Model of an ion on its first red and second blue sidebands: third level of a sector

A doublet (σz = ±1, σ₊ = σ₋† = |↑⟩⟨↓|) couples to an untruncated oscillator a. In units of a's quantum,
H = a†a + 0.5σz + 0.8(aσ₊ + a†σ₋) + 0.4(a†²σ₊ + a²σ₋).
Enclose the third-lowest eigenvalue E among the states that H connects to |0,↑⟩ (no quanta).

Bounds are rounded outwards (lower ones down, upper ones up). Gaps come from the printed numbers.

a²σ₋ annihilates |0,↑⟩, and a†σ₋ and a†²σ₊ alternately generate |0,↑⟩, |1,↓⟩, |3,↑⟩, |4,↓⟩, |6,↑⟩, …. In this chain d(n) = ⟨n|H|n⟩ and β(n) = ⟨n−1|H|n⟩², counting sites from 0.
|3j,↑⟩: d(2j) = 3j + 0.5, β(2j) = 0.16(3j)(3j−1).
|3j+1,↓⟩: d(2j+1) = (3j+1) − 0.5 = 3j + 0.5, β(2j+1) = 0.64(3j+1).
Thus d = 0.5, 0.5, 3.5, 3.5, 6.5, 6.5, 9.5, 9.5, … and β = 0, 0.64, 0.96, 2.56, 4.8, 4.48, 11.52, 6.4, ….

For any weight q > 0, a link can lower the energy by at most qψ(n)² + (β/q)ψ(n−1)², by a completed square. So H ≥ diag R, with R(n) = d(n) − q(n) − β(n+1)/q(n+1) and q(0) = 0. For the tail, q(2j) = 0.64(3j) and q(2j+1) = 0.4(3j+1) give
R(2j) = 3j + 0.5 − 0.64(3j) − 1.6 = 1.08j − 1.1,
R(2j+1) = 3j + 0.5 − 0.4(3j+1) − 0.25(3j+2) = 1.05j − 0.4.
Beyond site 9, R(n) ≥ R(10) = 4.3 ≥ x = 1.545, so there the pivots of H − x, eliminated inwards by p(n) = d(n) − x − β(n+1)/p(n+1), are at least q(n). From q(10) = 9.6, rounding down:
p(9): 10.955 − 33.6/9.6 → 7.455
p(8): 10.955 − 8.32/7.455 → 9.838
p(7): 7.955 − 21.12/9.838 → 5.808
p(6): 7.955 − 6.4/5.808 → 6.853
p(5): 4.955 − 11.52/6.853 → 3.273
p(4): 4.955 − 4.48/3.273 → 3.586
p(3): 1.955 − 4.8/3.586 → 0.616
p(2): 1.955 − 2.56/0.616 → −2.201
p(1): −1.045 + 0.96/2.201 → −0.609
p(0): −1.045 + 0.64/0.609 → 0.005
With two negative pivots, Sylvester's law of inertia allows at most two levels below x, so E ≥ 1.545.

Cutting the chain after site 9 can only raise each level (Ritz). At x = 1.547, rounding up:
p(9): 10.953 → 10.953
p(8): 10.953 − 8.32/10.953 → 10.194
p(7): 7.953 − 21.12/10.194 → 5.882
p(6): 7.953 − 6.4/5.882 → 6.865
p(5): 4.953 − 11.52/6.865 → 3.275
p(4): 4.953 − 4.48/3.275 → 3.586
p(3): 1.953 − 4.8/3.586 → 0.615
p(2): 1.953 − 2.56/0.615 → −2.209
p(1): −1.047 + 0.96/2.209 → −0.612
p(0): −1.047 + 0.64/0.612 → −0.001
Three are negative, so E < 1.547.

Likewise, with more digits and enough sites to converge, for levels 1 to 4:
level | uncoupled | lower | upper
1 | 0.5 | −0.4661 | −0.4659
2 | 0.5 | 0.9220 | 0.9221
3 | 3.5 | 1.5462 | 1.5463
4 | 3.5 | 3.1314 | 3.1315
Levels 2 and 3 stay at least 0.624 apart.

Levels 2 to 4 have the mean spacing D ≈ 1.10. Each row is a separate certificate, whose pivots keep more digits than the worked ones.
last site kept | lower (pivots) | upper (chain cut there) | gap/D | time
2 | 0.65 (tail) | 3.81 | 2.9 | 4 ms
3 | 1.06 (tail) | 2.22 | 1.1 | 3 ms
5 | 1.526 | 1.606 | 0.073 | 3 ms
8 | 1.54589 | 1.54670 | 7.4e-4 | 3 ms
10 | 1.546234 | 1.546254 | 1.8e-5 | 5 ms
13 | 1.546243063 | 1.546243125 | 5.6e-8 | 6 ms
(tail): set by the least R further out.

The uncertified eigenvector's largest weights are 34% on |4,↓⟩, 26% on |1,↓⟩ and 15% on |0,↑⟩, with ⟨a†a⟩ ≈ 3.08 and ⟨σz⟩ ≈ −0.314.